Closed-form bounds for dibenzo[g,p]chrysene in the Hubbard model

The molecule is C₂₆H₁₆, with the SMILES c1ccc2c(c1)c1ccccc1c1c3ccccc3c3ccccc3c21. Its 26 carbons, numbered in that order, have one π orbital each, and the 31 bonds are 1–2–3–4–5–6, 7–8–…–26, 1–6, 4–26, 5–7, 7–12, 13–26, 14–19 and 20–25. The Hamiltonian is H = −t Σ hᵢⱼ + U Σ nᵢ↑nᵢ↓, where hᵢⱼ = Σσ (c†ᵢσ cⱼσ + h.c.) hops along a bond. Here t = 1 and U = 1, so energies are in units of t.

We bracket E₀, the lowest energy of this finite lattice model with 26 π electrons, from the bond graph and its spectrum. Working figures are rounded, while bounds come from interval arithmetic.

Bounds are rounded outwards (lower ones down, upper ones up), and working figures to the nearest. Gaps and percentages come from the printed bounds, and a percentage after “at least” is rounded down.

The graph is bipartite, with the 13 atoms 1, 3, 5, 8, 10, 12, 14, 16, 18, 20, 22, 24 and 26 on one sublattice and 13 on the other, so by Lieb's theorem the ground state has spin 0. Its adjacency matrix A has no zero eigenvalues, and the eigenvalues are ±x, where y = x² solves y¹³ − 31y¹² + 419y¹¹ − … − 576 = 0. So x = 2.62182, 2.27841, 2.03262, 1.89122, 1.66158, 1.31743, 1.30813, 1.27773, 1 (twice), 0.79263, 0.70462 and 0.51146. Dropping the repulsion gives E₀ ≥ −2Σx ≥ −36.796.

Langer and Mattis's bound splits H − 6.5 by spin, into two copies of Tσ + 0.25Σsᵢ(nᵢσ − ½), where Tσ is one spin's hopping and sᵢ = 2nᵢ,−σ − 1 = ±1 is conserved. With s the diagonal matrix of those signs, each is at least −½tr√(A² + 0.0625 − 0.25(As + sA)). Changing sign on one sublattice reverses only the last term, so by concavity it can be dropped:
E₀ ≥ 6.5 − tr√(A² + 0.0625) ≈ 6.5 − 2(2.6337 + 2.2921 + 2.0479 + 1.9077 + 1.6803 + 1.3409 + 1.3318 + 1.3020 + 2×1.0308 + 0.8311 + 0.7477 + 0.5693) = −30.9922, and the certified bound is E₀ ≥ −30.993.

Counting closed walks avoids the eigenvalues. From tr A² = 62, Jensen's inequality gives E₀ ≥ 6.5 − 26√(31/13 + 0.0625) ≥ −34.173. The graph has 31 bonds, 46 two-bond paths, 72 three-bond paths, 10 three-armed stars and six 6-cycles, so tr A⁴ = 2×31 + 4×46 = 246 and tr A⁶ = 2×31 + 12×46 + 6×72 + 12×10 + 12×6 = 1238. The Gauss rule with these moments of y = x² has nodes at the roots of 11y² − 73y + 70, 1.1626 and 5.4738, with weights 18.6301 and 7.3699. It can only overestimate √(y + 0.0625), whose fourth derivative is negative, so E₀ ≥ −31.462, which recovers 85% of the 3.180 that Jensen lost.

From above, the free determinant has double occupancy 1/4 on each atom, so E₀ ≤ 6.5 − 2Σx ≤ −30.295.

The free determinant Φ can also be mixed with Σ(nᵢ↑ − ½)(nᵢ↓ − ½)Φ. Φ's bond orders pᵢⱼ = (sign A)ᵢⱼ are 0.629 (1–2), 0.696 (1–6), 0.699 (2–3), 0.590 (3–4), 0.551 (4–5), 0.459 (4–26), 0.597 (5–6), 0.444 (5–7) and 0.631 (13–26) up to symmetry. Before rounding, they have Σp⁴ = 4.399 over all pairs and Σp³ = 6.858 over bonds. By Wick's theorem the new state has norm² v = (26 + 2×4.399)/16 = 2.175, and lies (36.795 + 2×6.858)/(4v) = 5.806 above Φ. This two-state mixture has about −30.295 + 2.903 − √(2.903² + v), and gives E₀ ≤ −30.648.

With the two-state mixture, −30.993 ≤ E₀ ≤ −30.648, a gap of 1.1% of that state's binding energy from separate atoms. A matrix-product state of bond dimension 200 reaches −30.671, so at least 6% of that gap is on the upper side. The ground state is also a trial state at any other U′, with energy E₀ + (U′ − 1)D, where D = Σ⟨nᵢ↑nᵢ↓⟩. Langer and Mattis's bound is −33.723 at U′ = 0.5 and −26.441 at U′ = 2, so (−26.441 + 30.671)/1 ≤ D ≤ (−30.671 + 33.723)/0.5. The mean double occupancy D/26 therefore lies between 0.162 and 0.235.